Proving the ground-state spin of a ligand-bridged pair of spin-3/2 ions, with an extra electron as the hopping varies

The cluster has seven orbitals and nine electrons, with model parameters in eV:
- ions A and B: orbitals d₁, d₂ and d₃ at ε = −11; U = 6, J = 1
- ligand L: orbital p at ε = −4; U = 4
Each atom has Σ εᵢnᵢ + U Σ nᵢ↑nᵢ↓, plus Kanamori's (U − 5J/2)nᵢnⱼ − 2J Sᵢ·Sⱼ + J(c†ᵢ↑c†ᵢ↓cⱼ↓cⱼ↑ + h.c.) for each pair of its orbitals. The hopping −t Σσ (c†ᵢσ cⱼσ + h.c.) has t = 1.2 for A(d₁)–L(p) and B(d₁)–L(p).

Let H(λ) be this Hamiltonian with every hopping multiplied by λ. E(S) is the finite model's lowest energy with nine electrons and total spin S. Which spin is lowest at each point of 1 ≤ λ ≤ 2?

Lower bounds are rounded down, intervals where the spin is proved are rounded inwards, and those that contain a crossing outwards. Percentages come from the printed intervals.

Values on a grid prove nothing in between, but each E is a minimum of functions linear in λ, and so is concave. It therefore lies above the chord through any two lower bounds, between their points, and below the straight line ⟨H(λ)⟩ of any one trial state, whose slope is that state's hopping energy per unit λ. The lower bounds below come from verified Cholesky factorizations (the numbers of multiplets are 490 for S = 1/2 and 21 for S = 5/2; 0.5 s in all), and the lines from the lowest state at each point, rounded upwards.

λ | E(1/2) ≥ | line above E(1/2) | E(5/2) ≥ | line above E(5/2) | other spins ≥
1 | −49.7115 | −48.3153 − 1.396λ | −49.7650 | −48.4933 − 1.2715λ | −49.6783
1.2 | −50.0152 | −48.0503 − 1.6373λ | −50.0293 | −48.3895 − 1.3664λ | −49.9589
1.25 | −50.0985 | −47.9809 − 1.6939λ | −50.0981 | −48.366 − 1.3856λ | −50.0358
1.5 | −50.5552 | −47.6261 − 1.9526λ | −50.4547 | −48.2615 − 1.462λ | −50.4595
2 | −51.6373 | −46.9356 − 2.3507λ | −51.2108 | −48.1063 − 1.5522λ | −51.4905

The lines above E(1/2) from λ = 1.5 and 2 meet at λ ≈ 1.7345, at a height of −51.0129. The nearest rival chord, under the other spins, is at −50.9430 there and clears both ends too, so S = 1/2 on that whole interval. The points were chosen one at a time, each near the middle of a long stretch that was still open. Using every interval's chords and the lines from its two ends, they decide this much:

point added | proved | share of the range left open
1 and 2 | S = 5/2 on (1, 1.08); S = 1/2 on (1.73, 2) | 65%
1.5 | S = 5/2 on (1, 1.12); S = 1/2 on (1.33, 2) | 21%
1.2 | S = 5/2 on (1, 1.232); S = 1/2 on (1.265, 2) | 3.3%
1.25 | S = 5/2 on (1, 1.2482); S = 1/2 on (1.2495, 2) | 0.13%

The sextet and the doublet cross somewhere in 1.2482 ≤ λ ≤ 1.2495. At λ = 1.25 their lines' slopes are −1.3856 and −1.6939, so raising λ favours the doublet.